Is there a gap in a qubit chain with the moves 010 ↔ 100 and 011 ↔ 110?

Each site of an infinite chain has the states |0⟩, |1⟩, and H = Σhᵢ, where hᵢ acts on 3 consecutive sites as P₁ + P₂ + 2P₃, with orthogonal projectors on
P₁: |010⟩ − |100⟩
P₂: |011⟩ − 2|110⟩
P₃: |111⟩
Bound Δ, the infimum of the positive spectrum over all finite defects and domain walls between zero-energy states.

Lower bounds on the levels εₘ are rounded down.

The moves conserve the count N(1). Up to period 3, the repeating pattern on which no term acts is 0.

On 4 sites, h₁+h₂ splits the strings on which it acts into connected classes:
0010 0100 1000: [[1,−1,0], [−1,2,−1], [0,−1,1]]/2, eigenvalues 0, 1/2, 3/2
0011 0110 1010 1100: [[2,−4,0,0], [−4,10,0,−4], [0,0,5,−5], [0,−4,−5,13]]/10, characteristic polynomial x(x − 1)(25x² − 50x + 11), eigenvalues 0, (5 − √14)/5, 1, (5 + √14)/5
0101 1001: [[1,−1], [−1,1]]/2, eigenvalues 0, 1
0111 1101: [[11,−2], [−2,4]]/5, characteristic polynomial 5x² − 15x + 8, eigenvalues (15 − √65)/10, (15 + √65)/10
1011 1110: [[1,−2], [−2,14]]/5, characteristic polynomial 5x² − 15x + 2, eigenvalues (15 − √185)/10, (15 + √185)/10
1111: 4

On 5 sites, h₁+h₂+h₃ has these lowest classes:
00010 00100 01000 10000: [[1,−1,0,0], [−1,2,−1,0], [0,−1,2,−1], [0,0,−1,1]]/2, characteristic polynomial x(x − 1)(2x² − 4x + 1), eigenvalues 0, (2 − √2)/2, 1, (2 + √2)/2
00011 00110 01010 01100 10010 10100 11000: [[2,−4,0,0,0,0,0], [−4,10,0,−4,0,0,0], [0,0,10,−5,−5,0,0], [0,−4,−5,15,0,0,−4], [0,0,−5,0,10,−5,0], [0,0,0,0,−5,10,−5], [0,0,0,−4,0,−5,13]]/10, characteristic polynomial 2000x⁷ − 14000x⁶ + 38060x⁵ − 50620x⁴ + 33865x³ − 10215x² + 895x − 1, eigenvalues 0.00113, 0.139, 0.730, 0.866, …
00101 01001 10001: [[1,−1,0], [−1,2,−1], [0,−1,1]]/2, eigenvalues 0, 1/2, 3/2
00111 01101 10101 11001: [[22,−4,0,0], [−4,10,0,−4], [0,0,5,−5], [0,−4,−5,13]]/10, characteristic polynomial 25x⁴ − 125x³ + 201x² − 113x + 16, eigenvalues 0.211, 0.776, 1.68, 2.34
01011 01110 10011 10110 11010 11100: [[7,−4,−5,0,0,0], [−4,30,0,0,−4,0], [−5,0,7,−4,0,0], [0,0,−4,10,0,−4], [0,−4,0,0,13,−5], [0,0,0,−4,−5,33]]/10, characteristic polynomial 625x⁶ − 6250x⁵ + 23175x⁴ − 39675x³ + 32126x² − 10607x + 626, eigenvalues 0.0742, 0.809, 1.08, 1.41, …

Lower bounds. Let εₘ be the least nonzero level of m consecutive terms with open ends. Terms more than 2 apart commute, so their products are ≥ 0, and ‖h‖ ≤ 2. Squaring the block and adding its translates, as Knabe did, then gives Δ ≥ (mεₘ − 2² × 2)/(m − 2), which no length below makes positive. A semidefinite program also looks for a γ for which H² − γH splits into positive m-term pieces and positive distant products, so Δ ≥ γ.
m | largest matrix | εₘ ≥ | in the class of | unknowns in the program | γ | seconds
3 | 7 | 0.00113 | 00011 | 17 | fails (≈ −0.75) | 0.04
4 | 13 | 0.00204 | 000011 | 78 | none | 0.06
5 | 24 | 0.00264 | 0000011 | 280 | none | 0.1
6 | 46 | 0.00302 | 00000011 | – | not run | 0.02
7 | 86 | 0.00326 | 000000011 | – | not run | 0.04
8 | 166 | 0.00341 | 0000000011 | – | not run | 0.09
9 | 314 | 0.00351 | 00000000011 | – | not run | 0.3

Upper bounds. H maps a finite defect in such patterns only to other shapes and positions of it, and any positive level among these is at least Δ (z is the Bloch phase per step, tried at ±1). A search of hundreds of defects for low levels gave this example:
- …000 1 000… only hops, in steps of 1. On it 2H = 2 − z − z⁻¹. Its rank is 0 at z = 1 but 1 at z = −1. So a band rises continuously from zero, as about 0.50 times the squared change in wave number.

Hence Δ = 0, and no block of any length could give a positive bound.